Is there a gap in a four-state chain with the moves 02 ↔ 22, 12 ↔ 13 and 30 ↔ 32?

Each site of an infinite chain has the states |0⟩, |1⟩, |2⟩, |3⟩, and H = Σhᵢ, where hᵢ acts on 2 consecutive sites as P₁ + P₂ + P₃ + P₄, with orthogonal projectors on
P₁: |02⟩ − |22⟩
P₂: |12⟩ − |13⟩
P₃: 2|30⟩ − |32⟩
P₄: |01⟩
Bound Δ, the infimum of the positive spectrum over all finite defects and domain walls between zero-energy states.

All bounds are rounded outwards (lower ones down, upper ones up). The percentage width comes from the printed bounds.

The moves conserve the count N(1). Up to period 3, the repeating patterns on which no term acts are 0, 1, 3 and 031.

Upper bounds. H maps a finite defect in such patterns only to other shapes and positions of it, and any positive level among these is at least Δ. A search of hundreds of defects for low levels gave these examples:
- …333 02 000… and …333 22 000… form a closed class, which stays in place. On it 10H = [[13,−9], [−9,7]]. Here the lowest level is (10 − 3√10)/10 ≤ 0.05132.
- …333 002 000…, …333 202 000…, …333 022 000… and …333 222 000… form a closed class, which stays in place. On it 10H = [[13,−4,−5,0], [−4,7,0,−5], [−5,0,18,−9], [0,−5,−9,12]]. Here the lowest level is at most 0.02869, a root of 10x³ − 40x² + 36x − 1.
- …111 00002 000… belongs to a closed class of 24 shapes, which stays in place. Here the lowest level is at most 0.01021.

On 3 sites, h₁+h₂ splits the strings on which it acts into connected classes:
001 (and 4 more with this spectrum): 1
002 022 202 222: [[1,−1,0,0], [−1,2,0,−1], [0,0,1,−1], [0,−1,−1,2]]/2, characteristic polynomial x(x − 1)(2x² − 4x + 1), eigenvalues 0, (2 − √2)/2, 1, (2 + √2)/2
012 013: [[3,−1], [−1,3]]/2, eigenvalues 1, 2
020 220 (and 12 more with this spectrum): [[1,−1], [−1,1]]/2, eigenvalues 0, 1
102 120 122 130 132: [[5,0,−5,0,0], [0,5,0,−5,0], [−5,0,10,0,−5], [0,−5,0,13,−4], [0,0,−5,−4,7]]/10, characteristic polynomial x(20x⁴ − 80x³ + 105x² − 50x + 7), eigenvalues 0, 0.241, 0.584, 1.42, 1.76
301 321: [[9,−2], [−2,1]]/5, characteristic polynomial 5x² − 10x + 1, eigenvalues (5 − 2√5)/5, (5 + 2√5)/5
302 322: [[13,−9], [−9,7]]/10, characteristic polynomial 10x² − 20x + 1, eigenvalues (10 − 3√10)/10, (10 + 3√10)/10

Lower bounds. Let εₘ be the least nonzero level of m consecutive terms with open ends. Terms more than 1 apart commute, so their products are ≥ 0, and ‖h‖ ≤ 1. Squaring the block and adding its translates, as Knabe did, then gives Δ ≥ (mεₘ − 1)/(m − 1), which no length below makes positive. More flexibly, a semidefinite program makes Σᵢⱼhᵢhⱼ/(m − |i − j|) − γΣhᵢ/m + Y⊗1 − 1⊗Y ≥ 0 on the block, where Y acts on the excited states of m − 1 terms, within each class of strings that they connect. Over all translates Y cancels and only distant products are missing, so H² ≥ γH and Δ ≥ γ.
m | largest matrix | εₘ ≥ | in the class of | unknowns in Y | γ | seconds
2 | 5 | 0.0513 | 302 | 4 | fails (≈ −0.44) | 0.03
3 | 8 | 0.0174 | 1002 | 43 | fails (≈ −0.079) | 0.08
4 | 16 | 0.0112 | 10002 | 309 | fails (≈ −0.013) | 0.3
5 | 32 | 0.0102 | 100002 | 1954 | 0.00423 | 8

What mattered at m = 5. Each version of that inequality is limited by a worst block state (uncertified), whose products at distance 0, 1, … add up to about the best γ, in units of its energy. With Y = 0 it has 3, 20, 34, 31, 12% of its energy on successive terms (averaged over degenerate states), whereas Y forces equal shares.
version | % of its energy in the leading parts of h | products by distance | γ
Y = 0 | P₃: 47, P₁: 44, P₂: 9 | 1.000, −1.286, 0.087, ≈0, ≈0 | none
no products beyond distance 1 | P₁: 55, P₃: 34, P₂: 11 | 1.000, −1.222 | none
full | P₁: 64, P₃: 30, P₂: 6 | 1.0000, −1.1295, 0.1251, 0.0075, 0.0012 | 0.00423

So 0.00423 ≤ Δ ≤ 0.01021, a width of 59% of the upper bound.